A particle in a polyomino of 14 squares with one partition

· A · · ·
B C D E F
G H I J ·
K L M N ·

A to N are unit squares. A wall of zero thickness stands between I and J. Bound the lowest eigenvalue λ of the continuum −∇² in the lettered region, with ψ = 0 on its walls. Is the five-point finite-difference eigenvalue a bound here?

Bounds are rounded outwards (lower ones down, upper ones up). Gaps and percentages come from the printed bounds.

Enlarging the region lowers λ, so the enclosing 5×4 box gives λ ≥ π²(1/25 + 1/16) ≥ 1.011. Rounding it into a disc of the same area 14 also lowers it (Faber–Krahn), so λ ≥ 2.4048²π/14 ≥ 1.297. Along a wall-to-wall chord of length ℓ, the kinetic energy is at least π²/ℓ² per unit probability. Summed over the axis-parallel chords through a point, 1/ℓ² is 1/25 + 1/16 = 41/400 in C; 1/16 + 1/16 = 1/8 in L; 1/25 + 1/9 = 34/225 in B, D and E; 1/16 + 1/9 = 25/144 in H, K, M and N; 1/9 + 1/9 = 2/9 in G and I; 1/25 + 1 = 26/25 in F; and no less in A and J. So λ ≥ 41π²/400 ≥ 1.011.

The inscribed 3×3 rectangle BCDGHIKLM gives λ ≤ 2π²/9 ≤ 2.194. A better trial state mixes the normalized ground states of four rectangles, each extended by zero: u₁ on BCDGHIKLM (3×3, level 2.194), u₂ on BCDEF (5×1, level 10.27), u₃ on ACHL (1×4, level 10.49) and u₄ on KLMN (4×1, level 10.49). Where they overlap, (∫uᵢuⱼ, ∫∇uᵢ·∇uⱼ) is (0.262, 0.392) for u₁u₂; (0.638, 1.10) for u₁u₃; (0.319, 0.547) for u₁u₄; (0.264, 0.268) for u₂u₃; (0.139, 0.172) for u₃u₄. These are rounded to the safe side, and ψ = 50u₁ + u₂ + 2u₃ + u₄ has ∫ψ² ≥ 2693.312 and ∫|∇ψ|² ≤ 5863.38, so λ ≤ 2.178.

Hersch's method gives each shared edge its own number p, and adds p∫ψ² over that edge to the energy on one side and −p∫ψ² on the other, which changes nothing in total. Each square then separates into intervals with these Robin coefficients at their ends (∞ at walls), and λ is at least the lowest square's level. The table gives each interval's two coefficients and its ground state, with rounded constants and coordinates measured within the square, and adds up the exact levels, each rounded down.

square | x ends: ground state | y ends: ground state | level ≥
A | (∞, ∞): sin(πx) | (−2.82, ∞): sinh(2.80(1−y)) | 9.869 − 7.836 = 2.033
B | (∞, −0.86): sin(0.639x) | (−0.4, ∞): sin(1.26(1−y)) | 0.408 + 1.598 = 2.006
C | (0.86, 0.72): cos(1.18x − 0.63) | (−0.45, 2.82): sin(0.777(1−y) + 0.27) | 1.389 + 0.603 = 1.992
D | (−0.72, 1.94): sinh(0.355(1−x) + 0.19) | (−0.17, ∞): sin(1.45(1−y)) | −0.126 + 2.115 = 1.989
E | (−1.94, 2.82): sinh(1.92(1−x) + 0.83) | (2.53, ∞): sin(2.39(1−y)) | −3.704 + 5.690 = 1.986
F | (−2.82, ∞): sinh(2.80(1−x)) | (∞, ∞): sin(πy) | −7.836 + 9.869 = 2.033
G | (∞, −0.63): sin(1.02x) | (0.65, 0.4): cos(0.976y − 0.59) | 1.031 + 0.953 = 1.984
H | (0.63, 0.45): cos(0.992x − 0.57) | (0.66, 0.45): cos(1.00y − 0.58) | 0.983 + 1.006 = 1.989
I | (−0.45, ∞): sin(1.22(1−x)) | (0.37, 0.17): cos(0.713y − 0.48) | 1.479 + 0.508 = 1.987
J | (∞, ∞): sin(πx) | (−2.44, −2.53): cosh(2.81y − 1.3) | 9.869 − 7.883 = 1.986
K | (∞, −0.64): sin(1.00x) | (∞, −0.65): sin(0.990y) | 1.005 + 0.979 = 1.984
L | (0.64, 0.5): cos(1.02x − 0.56) | (∞, −0.66): sin(0.976y) | 1.036 + 0.953 = 1.989
M | (−0.5, 1.99): sin(0.573(1−x) + 0.28) | (∞, −0.37): sin(1.29y) | 0.328 + 1.668 = 1.996
N | (−1.99, ∞): sinh(1.90(1−x)) | (∞, 2.44): sin(2.37y) | −3.624 + 5.619 = 1.995

Hence λ ≥ 1.984, set by G and K. Subdividing tightens this. Each row below uses the optimal p on its grid for the lower bound, and Rayleigh–Ritz with piecewise biquadratic functions for the upper one. Graded parts grow as 1:3:5:… from both ends.

parts per side | numbers p | functions | lower | upper | gap/upper | time
1 | 18 | 36 | 1.990 | 2.086 | 4.6% | 8 ms
2 equal | 92 | 184 | 2.011 | 2.072 | 2.9% | 20 ms
4 equal | 408 | 816 | 2.034 | 2.066 | 1.5% | 50 ms
8 equal | 1712 | 3424 | 2.047 | 2.063 | 0.78% | 0.2 s
8 graded | 1712 | 3424 | 2.0543 | 2.0610 | 0.33% | 0.3 s
16 graded | 7008 | 14016 | 2.0584 | 2.0605 | 0.10% | 0.8 s

The certificate's 1.984 closes 90% of the gap between Faber–Krahn's 1.297 and the upper bound 2.0605.

On a box, the five-point Laplacian always underestimates λ. On this region it gives, in floating point:

spacing | inner points | eigenvalue | verdict
1/2 | 36 | 2.0841 | too high
1/3 | 96 | 2.0867 | too high
1/4 | 184 | 2.0833 | too high
1/6 | 444 | 2.0773 | too high
1/8 | 816 | 2.0735 | too high
1/12 | 1896 | 2.0692 | too high
1/16 | 3424 | 2.0669 | too high
1/24 | 7824 | 2.0647 | too high

So it is not a lower bound here.